A lower bound worked in full for cyanogen bromide (BrCN) with Br–C–N at 135°, (4e, 4o)

The model geometry is linear, with these bond lengths in Å: C–Br 1.78; C–N 1.16. From there the angle Br–C–N is set to 135°. H is the Coulomb Hamiltonian of 4 electrons in the 4 natural orbitals of a ¹A′ CASSCF/cc-pVDZ solution, with 22 inner orbitals (17 a′, 5 a″) kept full.

Orbitals (Cs labels; main atomic weights):
1 (a″): π(C–N); N 2p 54%, C 2p 44%
2 (a′): in-plane π(C–N); N 2p 46%, C 2p 43%
3 (a′): in-plane π*(C–N); N 2p 50%, C 2p 36%
4 (a″): π*(C–N); C 2p 52%, N 2p 45%

With E_pq = Σ_σ a†_pσ a_qσ, and leaving out the constant energy of the nuclei and inner orbitals, H = Σ h_pq E_pq + ½ Σ (pq|rs)(E_pq E_rs − δ_qr E_ps). The integrals below, rounded to whole millihartrees (mEh), define this finite model, whose lower bounds say nothing about the continuum. Those not related to them by permutation symmetry are zero.
h₁₁ = −1977, h₂₂ = −1969, h₃₃ = −1648, h₄₄ = −1582, h₁₄ = −97, h₂₃ = 95
(11|11) = 536, (22|22) = 525, (33|33) = 563, (44|44) = 570, (11|22) = 480, (11|33) = 487, (11|44) = 537, (22|33) = 531, (22|44) = 495, (33|44) = 517
(12|12) = 24, (13|13) = 17, (14|14) = 160, (23|23) = 175, (24|24) = 26, (34|34) = 27
(11|14) = 50, (11|23) = −45, (12|13) = −1, (12|24) = −5, (12|34) = −23, (13|24) = −19, (14|22) = 19, (14|23) = −130, (14|33) = 34, (14|44) = 35, (22|23) = −10, (23|33) = −21, (23|44) = −26, (24|34) = 7

Enclose its lowest singlet energy E by a trial state and a certificate short enough to check.

Energy bounds are rounded outwards (lower ones down, upper ones up), and floors on eigenvalues and the certificate's constant are rounded down. Gaps come from the printed energies.

The determinant Φ with occupations |2200⟩ has E₀ = 2h₁₁ + 2h₂₂ + (11|11) + (22|22) + 4(11|22) − 2(12|12) = −4959. These orthogonal functions have its spin:
E₃₂E₄₁Φ, with squared norm 4 and coupling to Φ −2(13|24) + 4(14|23) = −482
E₃₂²Φ/2, with coupling to Φ (23|23) = 175, lies −2h₂₂ + 2h₃₃ − (22|22) + (33|33) − 4(11|22) + 4(11|33) + 2(12|12) − 2(13|13) = 722 above it
E₄₁²Φ/2, with coupling to Φ (14|14) = 160
E₃₁²E₄₂²Φ/4, with coupling to Φ 0
On Φ and these, H − E₀ has the lower triangle [0; −482, 4472; 175, −474, 722; 160, −474, 0, 880; 0, −482, 160, 175, 1646]. The coefficients 1, 0.07, −0.18, −0.14, 0.05 give E ≤ −4959 − 96.0802/1.0741 ≤ −5048.45. Full CI, which is numerically exact, gives E ≤ −5052.783, so the correlation energy E₀ − E is 93.783 mEh.

On 4 electrons, H is a sum over pairs of K = (h + h′)/3 + v, where h and h′ act on the pair's two electrons and v is their repulsion. A singlet has on average 3 singlet and 3 triplet pairs. Each costs at least K's lowest eigenvalue for its spin (the D condition). The normalized pair 11 has 2×(−1977)/3 + 536 = −782.0, and 12 has (−1977 − 1969)/3 + 480 ± 24. Here are K's blocks, as rounded lower triangles, each with a floor on its eigenvalues that was proved by exact elimination.
Singlet 11, 14, 22, 23, 33, 44: [−782.0; 25.0, −489.3; 24.0, −7.1, −787.7; −1.4, −42.0, 30.6, −499.7; 17.0, 0, 175.0, 15.1, −535.7; 160.0, 3.8, 26.0, 9.9, 27.0, −484.7] ≥ −881.7
Singlet 12, 13, 24, 34: [−811.3; −14.3, −704.3; −18.3, −153.0, −662.7; −149.0, 1.7, 12.7, −532.7] ≥ −882.7
Triplet 12, 13, 24, 34: [−859.3; −12.3, −738.3; 8.3, 107.0, −714.7; 111.0, −1.7, −1.3, −586.7] ≥ −901.7
Triplet 14, 23: [−809.3; −4.0, −849.7] ≥ −850.1
So E ≥ −3×882.7 − 3×901.7 = −5353.2, a gap of 320% of the correlation energy.

Holes give the Q condition. The full shell has the Fock elements F₁₁ = −1977 + 536 + 2×480 − 24 + 2×487 − 17 + 2×537 − 160 = 1366, F₂₂ = −1969 + 525 + 2×480 − 24 + 2×531 − 175 + 2×495 − 26 = 1343, F₃₃ = −1648 + 563 + 2×487 − 17 + 2×531 − 175 + 2×517 − 27 = 1766, F₄₄ = −1582 + 570 + 2×537 − 160 + 2×495 − 26 + 2×517 − 27 = 1873, F₁₄ = 99 and F₂₃ = −84, and the energy tr(h + F) = −828. Its 4 holes have −F for h and the same repulsion, and form 3 singlet and 3 triplet pairs.
Singlet 11, 14, 22, 23, 33, 44: [−374.7; 24.0, −382.7; 24.0, −7.1, −370.3; −1.4, −42.0, 25.5, −330.3; 17.0, 0, 175.0, 9.9, −614.3; 160.0, 2.8, 26.0, 9.9, 27.0, −678.7] ≥ −750.7
Singlet 12, 13, 24, 34: [−399.0; −18.0, −540.0; −19.0, −153.0, −551.0; −149.0, 1.0, 9.0, −669.0] ≥ −735.6
Triplet 12, 13, 24, 34: [−447.0; −16.0, −574.0; 9.0, 107.0, −603.0; 111.0, −1.0, −5.0, −723.0] ≥ −763.3
Triplet 14, 23: [−702.7; −4.0, −680.3] ≥ −703.4
So E ≥ −828 − 3×750.7 − 3×763.3 = −5370.0, a gap of 338%.

Subtracting squares first does better. Let γ_pq = ⟨E_pq⟩ and Γ_pq,rs = Σ_στ ⟨a†_pσ a†_qτ a_sτ a_rσ⟩ = Γ_qp,sr = Γ_rs,pq in a real state, so that ⟨H⟩ = Σ h_pq γ_pq + ½ Σ (pr|qs) Γ_pq,rs. ‖B‖² is ⟨B†B⟩ summed over any spin components, P†_pq = a†_p↑a†_q↓ + a†_q↑a†_p↓ (one term if p = q), and σ_pq = a†_p σ a_q with Pauli's matrices.
s₁ = ‖E₁₄ − 0.93E₂₃ − 0.34E₃₂ + 0.29E₄₁‖² = 0.0841γ₁₁ + 0.1156γ₂₂ + 0.8649γ₃₃ + γ₄₄ + 1.0841Γ₁₄,₄₁ + 0.9805Γ₂₃,₃₂ + 0.58Γ₁₁,₄₄ − 1.2194Γ₁₂,₄₃ − 2.0572Γ₁₃,₄₂ + 0.6324Γ₂₂,₃₃
s₂ = ‖P†₁₁ + 0.66P†₂₂ + 0.19P†₄₄ + 0.12P†₃₃‖² = 1.4861 − γ₁₁ − 0.4356γ₂₂ − 0.0144γ₃₃ − 0.0361γ₄₄ + 0.5Γ₁₁,₁₁ + 0.2178Γ₂₂,₂₂ + 0.0072Γ₃₃,₃₃ + 0.01805Γ₄₄,₄₄ + 0.66Γ₁₁,₂₂ + 0.12Γ₁₁,₃₃ + 0.19Γ₁₁,₄₄ + 0.0792Γ₂₂,₃₃ + 0.1254Γ₂₂,₄₄ + 0.0228Γ₃₃,₄₄
s₃ = ‖P†₂₂ + 0.79P†₂₃ + 0.18P†₃₃‖² = 2.2806 − 1.6241γ₂₂ − 0.6565γ₃₃ − 1.8644γ₂₃ + 0.5Γ₂₂,₂₂ + 0.6241Γ₂₃,₂₃ + 0.6241Γ₂₃,₃₂ + 0.0162Γ₃₃,₃₃ + 1.58Γ₂₂,₂₃ + 0.18Γ₂₂,₃₃ + 0.2844Γ₂₃,₃₃
s₄ = ‖P†₁₂ − 0.77P†₂₄‖² = 3.1858 − γ₁₁ − 1.5929γ₂₂ − 0.5929γ₄₄ + 1.54γ₁₄ + Γ₁₂,₁₂ + Γ₁₂,₂₁ + 0.5929Γ₂₄,₂₄ + 0.5929Γ₂₄,₄₂ − 1.54Γ₁₂,₂₄ − 1.54Γ₁₂,₄₂
s₅ = ‖E₃₄ − 0.96E₂₁ + 0.78E₁₂ − 0.69E₄₃‖² = 0.9216γ₁₁ + 0.6084γ₂₂ + 0.4761γ₃₃ + γ₄₄ + 1.53Γ₁₂,₂₁ + 1.4761Γ₃₄,₄₃ − 1.4976Γ₁₁,₂₂ − 2.9964Γ₁₃,₂₄ + 2.8848Γ₁₄,₂₃ − 1.38Γ₃₃,₄₄
s₆ = ‖P†₁₁ + P†₁₄ − 0.22P†₂₂ − 0.1P†₂₃‖² = 3.0684 − 2γ₁₁ − 0.0584γ₂₂ − 0.01γ₃₃ − γ₄₄ − 2γ₁₄ − 0.044γ₂₃ + 0.5Γ₁₁,₁₁ + Γ₁₄,₁₄ + Γ₁₄,₄₁ + 0.0242Γ₂₂,₂₂ + 0.01Γ₂₃,₂₃ + 0.01Γ₂₃,₃₂ + 2Γ₁₁,₁₄ − 0.22Γ₁₁,₂₂ − 0.2Γ₁₁,₂₃ − 0.44Γ₁₄,₂₂ − 0.2Γ₁₄,₂₃ − 0.2Γ₁₄,₃₂ + 0.044Γ₂₂,₂₃
s₇ = ‖E₁₂ − 0.74E₄₃ + 0.69E₂₁ − 0.62E₃₄‖² = 0.4761γ₁₁ + γ₂₂ + 0.5476γ₃₃ + 0.3844γ₄₄ + 1.4761Γ₁₂,₂₁ + 0.932Γ₃₄,₄₃ + 1.38Γ₁₁,₂₂ − 2.3356Γ₁₃,₂₄ − 2.2612Γ₁₄,₂₃ + 0.9176Γ₃₃,₄₄
s₈ = ‖E₂₄ − 0.98E₁₃‖² = 0.9604γ₃₃ + γ₄₄ + 0.9604Γ₁₃,₃₁ + Γ₂₄,₄₂ − 1.96Γ₁₄,₃₂
s₉ = ‖E₂₃ + 0.95E₁₄ − 0.03E₄₁ + 0.02E₃₂‖² = 0.0009γ₁₁ + 0.0004γ₂₂ + γ₃₃ + 0.9025γ₄₄ + 0.9034Γ₁₄,₄₁ + 1.0004Γ₂₃,₃₂ − 0.057Γ₁₁,₄₄ − 0.022Γ₁₂,₄₃ + 1.8988Γ₁₃,₄₂ + 0.04Γ₂₂,₃₃
s₁₀ = ‖σ₁₄ − 0.89σ₂₃ + 0.24σ₃₂ − 0.22σ₄₁‖² = 0.1452γ₁₁ + 0.1728γ₂₂ + 2.3763γ₃₃ + 3γ₄₄ − 2.0968Γ₁₄,₁₄ − 1.0484Γ₁₄,₄₁ − 1.6994Γ₂₃,₂₃ − 0.8497Γ₂₃,₃₂ + 1.32Γ₁₁,₄₄ − 1.7432Γ₁₂,₃₄ − 0.8716Γ₁₂,₄₃ + 3.7712Γ₁₃,₂₄ + 1.8856Γ₁₃,₄₂ + 1.2816Γ₂₂,₃₃

In ⟨H⟩ − 189s₁ − 76s₂ − 36.1s₃ − 2.8s₄ − 25s₅ − 24s₆ − 10s₇ − 55.8s₈ − 45s₉ − 15s₁₀, these coefficients change:
constant: −1.4861×76 − 2.2806×36.1 − 3.1858×2.8 − 3.0684×24 ≥ −277.84
γ₁₁: −1977 − 0.0841×189 + 76 + 2.8 − 0.9216×25 + 2×24 − 0.4761×10 − 0.0009×45 − 0.1452×15 ≈ −1896.11
γ₂₂: −1969 − 0.1156×189 + 0.4356×76 + 1.6241×36.1 + 1.5929×2.8 − 0.6084×25 + 0.0584×24 − 10 − 0.0004×45 − 0.1728×15 ≈ −1921.07
γ₃₃: −1648 − 0.8649×189 + 0.0144×76 + 0.6565×36.1 − 0.4761×25 + 0.01×24 − 0.5476×10 − 0.9604×55.8 − 45 − 2.3763×15 ≈ −1938.05
γ₄₄: −1582 − 189 + 0.0361×76 + 0.5929×2.8 − 25 + 24 − 0.3844×10 − 55.8 − 0.9025×45 − 3×15 ≈ −1912.85
γ₁₄: −194 − 1.54×2.8 + 2×24 ≈ −150.31
γ₂₃: 190 + 1.8644×36.1 + 0.044×24 ≈ 258.36
Γ₁₁,₁₁: 268 − 0.5×76 − 0.5×24 = 218
Γ₁₂,₁₂: 480 − 2.8 = 477.2
Γ₁₂,₂₁: 24 − 2.8 − 1.53×25 − 1.4761×10 ≈ −31.81
Γ₁₃,₃₁: 17 − 0.9604×55.8 ≈ −36.59
Γ₁₄,₁₄: 537 − 24 + 2.0968×15 ≈ 544.45
Γ₁₄,₄₁: 160 − 1.0841×189 − 24 − 0.9034×45 + 1.0484×15 ≈ −93.82
Γ₂₂,₂₂: 262.5 − 0.2178×76 − 0.5×36.1 − 0.0242×24 ≈ 227.32
Γ₂₃,₂₃: 531 − 0.6241×36.1 − 0.01×24 + 1.6994×15 ≈ 533.72
Γ₂₃,₃₂: 175 − 0.9805×189 − 0.6241×36.1 − 0.01×24 − 1.0004×45 + 0.8497×15 ≈ −65.36
Γ₂₄,₂₄: 495 − 0.5929×2.8 ≈ 493.34
Γ₂₄,₄₂: 26 − 0.5929×2.8 − 55.8 ≈ −31.46
Γ₃₃,₃₃: 281.5 − 0.0072×76 − 0.0162×36.1 ≈ 280.37
Γ₃₄,₄₃: 27 − 1.4761×25 − 0.932×10 ≈ −19.22
Γ₄₄,₄₄: 285 − 0.01805×76 ≈ 283.63
Γ₁₁,₁₄: 100 − 2×24 = 52
Γ₁₁,₂₂: 24 − 0.66×76 + 1.4976×25 + 0.22×24 − 1.38×10 = 2.76
Γ₁₁,₂₃: −2 + 0.2×24 = 2.8
Γ₁₁,₃₃: 17 − 0.12×76 = 7.88
Γ₁₁,₄₄: 160 − 0.58×189 − 0.19×76 + 0.057×45 − 1.32×15 ≈ 18.71
Γ₁₂,₂₄: −10 + 1.54×2.8 ≈ −5.69
Γ₁₂,₃₄: −38 + 1.7432×15 ≈ −11.85
Γ₁₂,₄₂: 38 + 1.54×2.8 ≈ 42.31
Γ₁₂,₄₃: −260 + 1.2194×189 + 0.022×45 + 0.8716×15 ≈ −15.47
Γ₁₃,₂₄: −46 + 2.9964×25 + 2.3356×10 − 3.7712×15 ≈ −4.3
Γ₁₃,₄₂: −260 + 2.0572×189 − 1.8988×45 − 1.8856×15 ≈ 15.08
Γ₁₄,₂₂: −10 + 0.44×24 = 0.56
Γ₁₄,₂₃: −46 − 2.8848×25 + 0.2×24 + 2.2612×10 ≈ −90.71
Γ₁₄,₃₂: −38 + 0.2×24 + 1.96×55.8 ≈ 76.17
Γ₂₂,₂₃: −20 − 1.58×36.1 − 0.044×24 ≈ −78.09
Γ₂₂,₃₃: 175 − 0.6324×189 − 0.0792×76 − 0.18×36.1 − 0.04×45 − 1.2816×15 ≈ 21.94
Γ₂₂,₄₄: 26 − 0.1254×76 ≈ 16.47
Γ₂₃,₃₃: −42 − 0.2844×36.1 ≈ −52.27
Γ₃₃,₄₄: 27 − 0.0228×76 + 1.38×25 − 0.9176×10 ≈ 50.59
Sharing each, unrounded, among its equal moments gives new integrals, and a new K.
Singlet 11, 14, 22, 23, 33, 44: [−828.08; 1.34, −819.03; 2.76, 0.40, −826.08; 1.98, −7.27, 5.68, −818.01; 7.88, 0, 21.94, 23.94, −731.29; 18.71, 14.07, 16.47, 9.90, 50.59, −707.98] ≥ −831.35
Singlet 12, 13, 24, 34: [−827.01; −2.94, −827.64; −6.74, 5.39, −816.09; −13.66, 8.95, 24.06, −785.86] ≥ −831.30
Triplet 12, 13, 24, 34: [−763.38; −0.94, −754.46; 1.05, −9.69, −753.17; 1.81, −8.95, 10.06, −747.41] ≥ −763.59
Triplet 14, 23: [−631.38; −83.44, −687.29] ≥ −747.34
So E ≥ −277.84 − 3×831.35 − 3×763.59 = −5062.66, a gap of 11%, and with the short trial state −5062.66 ≤ E ≤ −5048.45.

What each square buys, with the weights optimized afresh each time:
square | E ≥ with those up to it | E ≥ with all but it
s₁ | −5133.5 | −5309
s₂ | −5117.4 | −5090.2
s₃ | −5100.9 | −5091.7
s₄ | −5089.3 | −5064.0
s₅ | −5086.9 | −5079.6
s₆ | −5080.3 | −5082.2
s₇ | −5077.7 | −5071.2
s₈ | −5072.1 | −5073.9
s₉ | −5070.7 | −5070.7
s₁₀ | −5061.9 | −5070.7

A semidefinite program over all squares of aa, a†a† and a†a (DQG) certifies −5056.39 (a gap of 3.8%, in 0.02 s). Adding T1 and T2′, the sums of two squares of cubic operators whose three-electron terms cancel, gives −5053.635 (a gap of 0.91%, in 0.04 s).